Bazley against Temple for masses 3/2, 1 and 10 and charges −3/4, −1 and 3

In the 3D continuum (ħ = 1), three particles with masses 3/2, 1 and 10 and charges −3/4, −1 and 3 have
H = p₁²/3 + p₂²/2 + p₃²/20 + 3/(4r₁₂) − 9/(4r₁₃) − 3/r₂₃.
E is the bottom of the spectrum at zero total momentum.

Final and intermediate bounds are rounded outwards (lower ones down, upper ones up), with the masses around a fixed centre rounded up. Gaps come from the printed bounds.

1. Bazley's projection. Since p₃² = (p₁ + p₂)² = p₁²/10 − p₂²/9 + (10/9)(0.9p₁ + p₂)², the kinetic energy is at least that of masses 1.48 and 1.02 around a fixed centre. Without 3/(4r₁₂) the ground state is exp(−3.33r₁₃ − 3.06r₂₃), at −3.74625 − 4.59 = −8.33625, and the next level is 2.8096875 higher. That alone gives E ≥ −8.337. The bare ground state has ⟨r₁₂⟩ = 3/6.66 + 3/6.12 − (3·3.33² + 7·3.33·3.06 + 3·3.06²)/(2·6.39³) ≤ 0.6864, so by Cauchy–Schwarz 3/(4r₁₂) is at least (3/4)/0.6864 times its projector. That lifts this one state and leaves the next level where it is.
E ≥ −8.33625 + min((3/4)/0.6864, 2.8096875) ≥ −7.244. It also shows that H's second level is at least −5.527.

2. Unscreened exponents. For ψ = exp(−2.93r₁₃ − 2.73r₂₃),
Hψ/ψ = −69281/9375 − 11/(3000r₁₃) + 0.003/r₂₃ + 3/(4r₁₂) − 0.79989·cos θ, with θ the angle at 3.
1/r₁₃ has mean and standard deviation 2.93, and 1/r₂₃ has 2.73; cos θ has mean 0 and variance 1/3. These are independent. Particle 2's cloud has the potential 1/r − (2.73 + 1/r)e^(−5.46r), and ⟨1/r₁₂²⟩ = ∫k dk/((1 + k²/34.3396)(1 + k²/29.8116))².
⟨1/r₁₂⟩ = 2.93·2.73·(2.93² + 3·2.93·2.73 + 2.73²)/5.66³ ≈ 1.76610
⟨1/r₁₂²⟩ = 2·7.9989²·16.0378/1.132² − 8·7.9989⁴·ln(2.93/2.73)/1.132³ ≈ 5.32461, so Var(1/r₁₂) ≈ 2.2055
⟨1/(r₁₂r₁₃)⟩ = 2.93²·2.73·8.39/5.66² ≈ 6.13800, so their covariance is about 0.96333
⟨1/(r₁₂r₂₃)⟩ = 2.73²·2.93·8.59/5.66² ≈ 5.85535, so their covariance is about 1.0339
⟨cos θ/r₁₂⟩ = 7.9989²/5.66³ ≈ 0.35287
H's mean is −69281/9375 − (11/3000)·2.93 + 0.003·2.73 + (3/4)·1.76610, between −6.068 and −6.067, so E ≤ −6.067. Its variance, about ((11/3000)·2.93)² + (0.003·2.73)² + 0.79989²/3 + (9/16)·2.2055 − 0.0055·0.96333 + 0.0045·1.0339 − 1.199835·0.35287, is at most 1.031.
Temple's inequality, mean − variance/(second level − mean), gives E ≥ −6.068 − 1.031/(6.067 − 5.527) ≥ −7.978.

3. Screened exponents. For ψ = exp(−2.7r₁₃ − 2.5r₂₃),
Hψ/ψ = −6.232 − 0.18/r₁₃ − 0.25/r₂₃ + 3/(4r₁₂) − 0.675·cos θ.
1/r₁₃ has mean and standard deviation 2.7, and 1/r₂₃ has 2.5.
⟨1/r₁₂⟩ = 2.7·2.5·(2.7² + 3·2.7·2.5 + 2.5²)/5.2³ ≈ 1.622116
⟨1/r₁₂²⟩ = 2·6.75²·13.54/1.04² − 8·6.75⁴·ln(2.7/2.5)/1.04³ ≈ 4.492014, so Var(1/r₁₂) ≈ 1.8608
⟨1/(r₁₂r₁₃)⟩ = 2.7²·2.5·7.7/5.2² ≈ 5.189811, so their covariance is about 0.81010
⟨1/(r₁₂r₂₃)⟩ = 2.5²·2.7·7.9/5.2² ≈ 4.930196, so their covariance is about 0.87491
⟨cos θ/r₁₂⟩ = 6.75²/5.2³ ≈ 0.32404
H's mean is −6.232 − 0.18·2.7 − 0.25·2.5 + (3/4)·1.622116, between −6.127 and −6.126, so E ≤ −6.126. Its variance, about (0.18·2.7)² + (0.25·2.5)² + 0.675²/3 + (9/16)·1.8608 − 0.27·0.81010 − 0.375·0.87491 − 1.0125·0.32404, is at most 0.9505.
Temple's inequality gives E ≥ −6.127 − 0.9505/(6.126 − 5.527) ≥ −7.714.

4. Retuned exponents, aimed at Temple's bound. For ψ = exp(−2.78r₁₃ − 2.6r₂₃),
Hψ/ψ = −1002083/150000 − 89/(750r₁₃) − 0.14/r₂₃ + 3/(4r₁₂) − 0.7228·cos θ.
1/r₁₃ has mean and standard deviation 2.78, and 1/r₂₃ has 2.6.
⟨1/r₁₂⟩ = 2.78·2.6·(2.78² + 3·2.78·2.6 + 2.6²)/5.38³ ≈ 1.678992
⟨1/r₁₂²⟩ = 2·7.228²·14.4884/0.9684² − 8·7.228⁴·ln(2.78/2.6)/0.9684³ ≈ 4.812195, so Var(1/r₁₂) ≈ 1.9932
⟨1/(r₁₂r₁₃)⟩ = 2.78²·2.6·7.98/5.38² ≈ 5.539892, so their covariance is about 0.87229
⟨1/(r₁₂r₂₃)⟩ = 2.6²·2.78·8.16/5.38² ≈ 5.298063, so their covariance is about 0.93268
⟨cos θ/r₁₂⟩ = 7.228²/5.38³ ≈ 0.33550
H's mean is −1002083/150000 − (89/750)·2.78 − 0.14·2.6 + (3/4)·1.678992, between −6.116 and −6.115, so E ≤ −6.115. Its variance, about ((89/750)·2.78)² + (0.14·2.6)² + 0.7228²/3 + (9/16)·1.9932 − 0.178·0.87229 − 0.21·0.93268 − 1.0842·0.33550, is at most 0.8218.
Temple's inequality gives E ≥ −6.116 − 0.8218/(6.115 − 5.527) ≥ −7.514.

Result: −7.244 ≤ E ≤ −6.126. Relative to the trial state's total binding, 6.126, the gaps are 36.1% (no repulsion), 18.3% (Bazley), 30.2% (Temple, unscreened exponents), 25.9% (Temple, screened exponents) and 22.7% (Temple, retuned exponents). A large basis gives −6.152 (uncertified), 1.092 above the lower bound and 0.026 below the upper. By Eckart's inequality, the ground state's weight in exp(−2.7r₁₃ − 2.5r₂₃) is at least (6.126 − 5.527)/(7.244 − 5.527) ≥ 0.34.

Second case. Three particles with masses 3/2, 1 and 10 and charges −1, −1 and 4 have
H = p₁²/3 + p₂²/2 + p₃²/20 + 1/r₁₂ − 4/r₁₃ − 4/r₂₃.

1. Bazley's projection. Since p₃² = (p₁ + p₂)² = p₁²/3 − p₂²/2 + (3/2)((2/3)p₁ + p₂)², the kinetic energy is at least that of masses 10/7 and 1.06 around a fixed centre. Without 1/r₁₂ the ground state is exp(−40r₁₃/7 − 4.24r₂₃), at −80/7 − 8.48 = −3484/175, and the next level is 6.36 higher. That alone gives E ≥ −19.909. The bare ground state has ⟨r₁₂⟩ = 3/(80/7) + 3/8.48 − (3·(40/7)² + 7·(40/7)·4.24 + 3·4.24²)/(2·(1742/175)³) ≤ 0.4534, so by Cauchy–Schwarz 1/r₁₂ is at least 1/0.4534 times its projector.
E ≥ −3484/175 + min(1/0.4534, 6.36) ≥ −17.704. It also shows that H's second level is at least −13.549.

2. Unscreened exponents. For ψ = exp(−5.22r₁₃ − 3.64r₂₃),
Hψ/ψ = −17.7325 + 0.002/r₁₃ + 0.004/r₂₃ + 1/r₁₂ − 1.90008·cos θ, with θ the angle at 3.
1/r₁₃ has mean and standard deviation 5.22, and 1/r₂₃ has 3.64; cos θ has mean 0 and variance 1/3. These are independent. Particle 2's cloud has the potential 1/r − (3.64 + 1/r)e^(−7.28r), and ⟨1/r₁₂²⟩ = ∫k dk/((1 + k²/108.9936)(1 + k²/52.9984))².
⟨1/r₁₂⟩ = 5.22·3.64·(5.22² + 3·5.22·3.64 + 3.64²)/8.86³ ≈ 2.663650
⟨1/r₁₂²⟩ = 2·19.0008²·40.498/13.9988² − 8·19.0008⁴·ln(5.22/3.64)/13.9988³ ≈ 12.18600, so Var(1/r₁₂) ≈ 5.0910
⟨1/(r₁₂r₁₃)⟩ = 5.22²·3.64·12.5/8.86² ≈ 15.79374, so their covariance is about 1.8895
⟨1/(r₁₂r₂₃)⟩ = 3.64²·5.22·14.08/8.86² ≈ 12.40533, so their covariance is about 2.7096
⟨cos θ/r₁₂⟩ = 19.0008²/8.86³ ≈ 0.51909
H's mean is −17.7325 + 0.002·5.22 + 0.004·3.64 + 2.663650, between −15.044 and −15.043, so E ≤ −15.043. Its variance, about (0.002·5.22)² + (0.004·3.64)² + 1.90008²/3 + 5.0910 + 0.004·1.8895 + 0.008·2.7096 − 3.80016·0.51909, is at most 4.352.
Temple's inequality, mean − variance/(second level − mean), gives E ≥ −15.044 − 4.352/(15.043 − 13.549) ≥ −17.957.

3. Screened exponents. For ψ = exp(−5r₁₃ − 3.2r₂₃),
Hψ/ψ = −22823/1500 − 1/(6r₁₃) − 0.48/r₂₃ + 1/r₁₂ − 1.6·cos θ.
1/r₁₃ has mean and standard deviation 5, and 1/r₂₃ has 3.2.
⟨1/r₁₂⟩ = 5·3.2·(5² + 3·5·3.2 + 3.2²)/8.2³ ≈ 2.415519
⟨1/r₁₂²⟩ = 2·16²·35.24/14.76² − 8·16⁴·ln(5/3.2)/14.76³ ≈ 10.05416, so Var(1/r₁₂) ≈ 4.2194
⟨1/(r₁₂r₁₃)⟩ = 5²·3.2·11.4/8.2² ≈ 13.56336, so their covariance is about 1.4858
⟨1/(r₁₂r₂₃)⟩ = 3.2²·5·13.2/8.2² ≈ 10.05116, so their covariance is about 2.3215
⟨cos θ/r₁₂⟩ = 16²/8.2³ ≈ 0.46430
H's mean is −22823/1500 − (1/6)·5 − 0.48·3.2 + 2.415519, between −15.170 and −15.169, so E ≤ −15.169. Its variance, about ((1/6)·5)² + (0.48·3.2)² + 1.6²/3 + 4.2194 − (1/3)·1.4858 − 0.96·2.3215 − 3.2·0.46430, is at most 3.917.
Temple's inequality gives E ≥ −15.170 − 3.917/(15.169 − 13.549) ≥ −17.588.

4. Retuned exponents, aimed at Temple's bound. For ψ = exp(−5.12r₁₃ − 3.4r₂₃),
Hψ/ψ = −615257/37500 − 28/(375r₁₃) − 0.26/r₂₃ + 1/r₁₂ − 1.7408·cos θ.
1/r₁₃ has mean and standard deviation 5.12, and 1/r₂₃ has 3.4.
⟨1/r₁₂⟩ = 5.12·3.4·(5.12² + 3·5.12·3.4 + 3.4²)/8.52³ ≈ 2.533173
⟨1/r₁₂²⟩ = 2·17.408²·37.7744/14.6544² − 8·17.408⁴·ln(5.12/3.4)/14.6544³ ≈ 11.04109, so Var(1/r₁₂) ≈ 4.6241
⟨1/(r₁₂r₁₃)⟩ = 5.12²·3.4·11.92/8.52² ≈ 14.63578, so their covariance is about 1.6659
⟨1/(r₁₂r₂₃)⟩ = 3.4²·5.12·13.64/8.52² ≈ 11.12149, so their covariance is about 2.5087
⟨cos θ/r₁₂⟩ = 17.408²/8.52³ ≈ 0.48998
H's mean is −615257/37500 − (28/375)·5.12 − 0.26·3.4 + 2.533173, between −15.140 and −15.139, so E ≤ −15.139. Its variance, about ((28/375)·5.12)² + (0.26·3.4)² + 1.7408²/3 + 4.6241 − (56/375)·1.6659 − 0.52·2.5087 − 3.4816·0.48998, is at most 3.303.
Temple's inequality gives E ≥ −15.140 − 3.303/(15.139 − 13.549) ≥ −17.218.

Result: −17.218 ≤ E ≤ −15.169. Relative to the trial state's total binding, 15.169, the gaps are 31.2% (no repulsion), 16.7% (Bazley), 18.4% (Temple, unscreened exponents), 15.9% (Temple, screened exponents) and 13.5% (Temple, retuned exponents). A large basis gives −15.209 (uncertified). By Eckart's inequality, the ground state's weight in exp(−5r₁₃ − 3.2r₂₃) is at least (15.169 − 13.549)/(17.218 − 13.549) ≥ 0.44.